A particle in a dodecomino

· · A B · ·
C D E F G H
· I J K L ·

A to L are unit squares. Bound the lowest eigenvalue λ of the continuum −∇² in the lettered region, with ψ = 0 on its walls. Is the five-point finite-difference eigenvalue a bound here?

Bounds are rounded outwards (lower ones down, upper ones up). Gaps and percentages come from the printed bounds.

Enlarging the region lowers λ, so the enclosing 6×3 box gives λ ≥ π²(1/36 + 1/9) ≥ 1.370. Rounding it into a disc of the same area 12 also lowers it (Faber–Krahn), so λ ≥ 2.4048²π/12 ≥ 1.514. Along a wall-to-wall chord of length ℓ, the kinetic energy is at least π²/ℓ² per unit probability. Summed over the axis-parallel chords through a point, 1/ℓ² is 1/36 + 1/9 = 5/36 in E and F; 1/16 + 1/9 = 25/144 in J and K; 1/36 + 1/4 = 5/18 in D and G; 1/16 + 1/4 = 5/16 in I and L; 1/9 + 1/4 = 13/36 in A and B; 1/36 + 1 = 37/36 in C and H. So λ ≥ 5π²/36 ≥ 1.370.

The inscribed 4×2 rectangle DEFGIJKL gives λ ≤ 5π²/16 ≤ 3.085. A better trial state mixes the normalized ground states of three rectangles, each extended by zero: u₁ on DEFGIJKL (4×2, level 3.085), u₂ on ABEFJK (2×3, level 3.565) and u₃ on CDEFGH (6×1, level 10.15). Where they overlap, (∫uᵢuⱼ, ∫∇uᵢ·∇uⱼ) is (0.687, 1.18) for u₁u₂; (0.561, 1.54) for u₁u₃; (0.512, 0.704) for u₂u₃. These are rounded to the safe side, and ψ = 10u₁ + 7u₂ + u₃ has ∫ψ² ≥ 264.568 and ∫|∇ψ|² ≤ 699.191, so λ ≤ 2.643.

Hersch's method gives each shared edge its own number p, and adds p∫ψ² over that edge to the energy on one side and −p∫ψ² on the other, which changes nothing in total. Each square then separates into intervals with these Robin coefficients at their ends (∞ at walls), and λ is at least the lowest square's level. The table gives each interval's two coefficients and its ground state, with rounded constants and coordinates measured within the square, and adds up the exact levels, each rounded down.

square | x ends: ground state | y ends: ground state | level ≥
A | (∞, 0): sin(πx/2) | (−1.1, ∞): sinh(0.553(1−y)) | 2.467 − 0.307 = 2.160
B | (0, ∞): cos(πx/2) | (−1.1, ∞): sinh(0.553(1−y)) | 2.467 − 0.307 = 2.160
C | (∞, −2.8): sinh(2.78x) | (∞, ∞): sin(πy) | −7.720 + 9.869 = 2.149
D | (2.8, −1.2): sinh(1.08x + 0.41) | (0.5, ∞): sin(1.84(1−y)) | −1.177 + 3.373 = 2.196
E | (1.2, 0): cos(0.918(1−x)) | (0.4, 1.1): cos(1.12y − 0.34) | 0.842 + 1.253 = 2.095
F | (0, 1.2): cos(0.918x) | (0.4, 1.1): cos(1.12y − 0.34) | 0.842 + 1.253 = 2.095
G | (−1.2, 2.8): sinh(1.08(1−x) + 0.41) | (0.5, ∞): sin(1.84(1−y)) | −1.177 + 3.373 = 2.196
H | (−2.8, ∞): sinh(2.78(1−x)) | (∞, ∞): sin(πy) | −7.720 + 9.869 = 2.149
I | (∞, −0.7): sin(0.921x) | (∞, −0.5): sin(1.17y) | 0.847 + 1.358 = 2.205
J | (0.7, 0): cos(0.751(1−x)) | (∞, −0.4): sin(1.26y) | 0.563 + 1.598 = 2.161
K | (0, 0.7): cos(0.751x) | (∞, −0.4): sin(1.26y) | 0.563 + 1.598 = 2.161
L | (−0.7, ∞): sin(0.921(1−x)) | (∞, −0.5): sin(1.17y) | 0.847 + 1.358 = 2.205

Hence λ ≥ 2.095, set by E and F. Subdividing tightens this. Each row below uses the optimal p on its grid for the lower bound, and Rayleigh–Ritz with piecewise biquadratic functions for the upper one. Graded parts grow as 1:3:5:… from both ends.

parts per side | numbers p | functions | lower | upper | gap/upper | time
1 | 15 | 31 | 2.132 | 2.298 | 7.2% | 6 ms
2 equal | 78 | 157 | 2.189 | 2.277 | 3.9% | 10 ms
4 equal | 348 | 697 | 2.227 | 2.270 | 1.9% | 30 ms
8 equal | 1464 | 2929 | 2.248 | 2.267 | 0.84% | 0.1 s
8 graded | 1464 | 2929 | 2.2556 | 2.2651 | 0.42% | 0.1 s
16 graded | 6000 | 12001 | 2.2620 | 2.2648 | 0.12% | 0.5 s

The certificate's 2.095 closes 77% of the gap between Faber–Krahn's 1.514 and the upper bound 2.2648.

On a box, the five-point Laplacian always underestimates λ. On this region it gives, in floating point:

spacing | inner points | eigenvalue | verdict
1/2 | 31 | 2.3221 | too high
1/3 | 82 | 2.3094 | too high
1/4 | 157 | 2.2991 | too high
1/6 | 379 | 2.2873 | too high
1/8 | 697 | 2.2810 | too high
1/12 | 1621 | 2.2748 | too high
1/16 | 2929 | 2.2718 | too high
1/24 | 6697 | 2.2690 | too high

So it is not a lower bound here.